The magnetization curve of the spin-1 Heisenberg comb

Each cell n ∈ ℤ has spins aₙ and bₙ of length 1 (ħ = 1), and

H = H₀ − h Sᶻ_total, with H₀ = Σₙ [aₙ·aₙ₊₁ + 2 aₙ·bₙ].

Bound M, the ground state's Sᶻ per cell, for h ≥ 0.

Bounds on energies, M and h are rounded outwards (lower ones down, upper ones up). Widths come from the printed bounds.

Let e(h) be the ground-state energy per cell. At h = 1.2, the translates of

K = 0.6 a₁·a₂ + 0.4 a₂·a₃ + 0.6 a₁·b₁ + 1.4 a₂·b₂ − 0.4 aᶻ₁ − 0.8 aᶻ₂ − 0.4 bᶻ₁ − 0.8 bᶻ₂

add up to H. The lowest sectors of K begin at −4.396 for total Sᶻ = −1 (45 states), −4.551 for 0 (51), −4.582 for 1 (45) and −4.463 for 2 (30). So e(1.2) ≥ −4.582.

Below, L ≤ e comes in the same way from clusters of up to seven spins, with optimized weights. These are separate certificates, which are not printed, and L(1.2) = −4.5 improves on the bound from K. A matrix-product state with ⟨H₀⟩ ≤ ε and magnetization m (both rounded safely) gives e ≤ U = ε − hm, rounded up. Reversing all spins shows that M ≥ 0 for h > 0. A ground state at h is a trial state at h′, so (h′ − h)M ≤ U(h) − L(h′), and the best h′ on each side gives the last column. A cluster certificate proves M = 2 for h > 6.829.

h | ε | m | U | L | proved M
0 | −4.3458 | 0 | −4.3458 | −4.382 | within ±0.096
0.6 | −4.3458 | 0 | −4.3458 | −4.403 | 0 to 0.26
1.2 | −4.0955 | 0.2678 | −4.4168 | −4.5 | 0.02 to 0.53
1.8 | −3.7689 | 0.488 | −4.6473 | −4.734 | 0.24 to 0.73
2.4 | −3.4059 | 0.6611 | −4.9925 | −5.085 | 0.43 to 0.89
3 | −2.9403 | 0.8335 | −5.4408 | −5.524 | 0.59 to 1.06
3.6 | −2.3931 | 1 | −5.9931 | −6.074 | 0.78 to 1.22
4.2 | −1.7501 | 1.1646 | −6.6414 | −6.721 | 0.94 to 1.36
4.8 | −1.0055 | 1.33 | −7.3895 | −7.453 | 1.11 to 1.53
5.4 | −0.1662 | 1.4946 | −8.237 | −8.306 | 1.30 to 1.65
6 | 0.7429 | 1.6542 | −9.1823 | −9.222 | 1.46 to 1.80
6.6 | 1.8693 | 1.8325 | −10.2252 | −10.26 | 1.67 to 1.96
7.2 | 3 | 2 | −11.4 | −11.4 | 2

The trial states stay at m ≈ 0 from h = 0 to 0.6, but with U − L up to 0.0572 there, M is held only loosely. The trial state at h = 0 has, averaged over n, ⟨aₙ·aₙ₊₁⟩ = −0.672 and ⟨aₙ·bₙ⟩ = −1.837.

At h = 0.6, the rows 0 and 1.2 give (−4.382 + 4.3458)/0.6 ≤ M ≤ (−4.3458 + 4.5)/0.6. That interval depends on the cluster (a run of sites in the order a₁, b₁, a₂, …) as follows. The row a₁…a₃ beats the −4.582 of K on the same cluster, because K has simple weights in place of the optimal ones.

best of up to three clusters of each length, by the sum of both L | L(0) | L(1.2) | M(0.6) | width, as a part of saturation | time
a₁b₁a₂ | −4.646 | −4.855 | 0 to 0.85 | 43% | 0.04 s
a₁…b₂ | −4.646 | −4.737 | 0 to 0.66 | 33% | 0.04 s
a₁…a₃ | −4.424 | −4.566 | 0 to 0.37 | 19% | 0.2 s
a₁…b₃ | −4.424 | −4.54 | 0 to 0.33 | 17% | 0.5 s
first table (up to 7 spins) | −4.382 | −4.5 | 0 to 0.26 | 13% | 1 s

The rounded table can't prove an exactly flat plateau, but it limits how wide one can be. A state of magnetization M has ⟨H₀⟩ ≥ L + hM for every row of the first table. To be a ground state it must lie at or below every trial energy, which is possible only between the fields listed here for chosen values of M.

M | ⟨H₀⟩ ≥ | lowest h | highest h
0 | −4.382 | 0 | (−4.0955 + 4.382)/0.2678 ≤ 1.07
1 | −2.474 | (−2.474 + 2.9403)/(1 − 0.8335) ≥ 2.80 | (−1.7501 + 2.474)/(1.1646 − 1) ≤ 4.40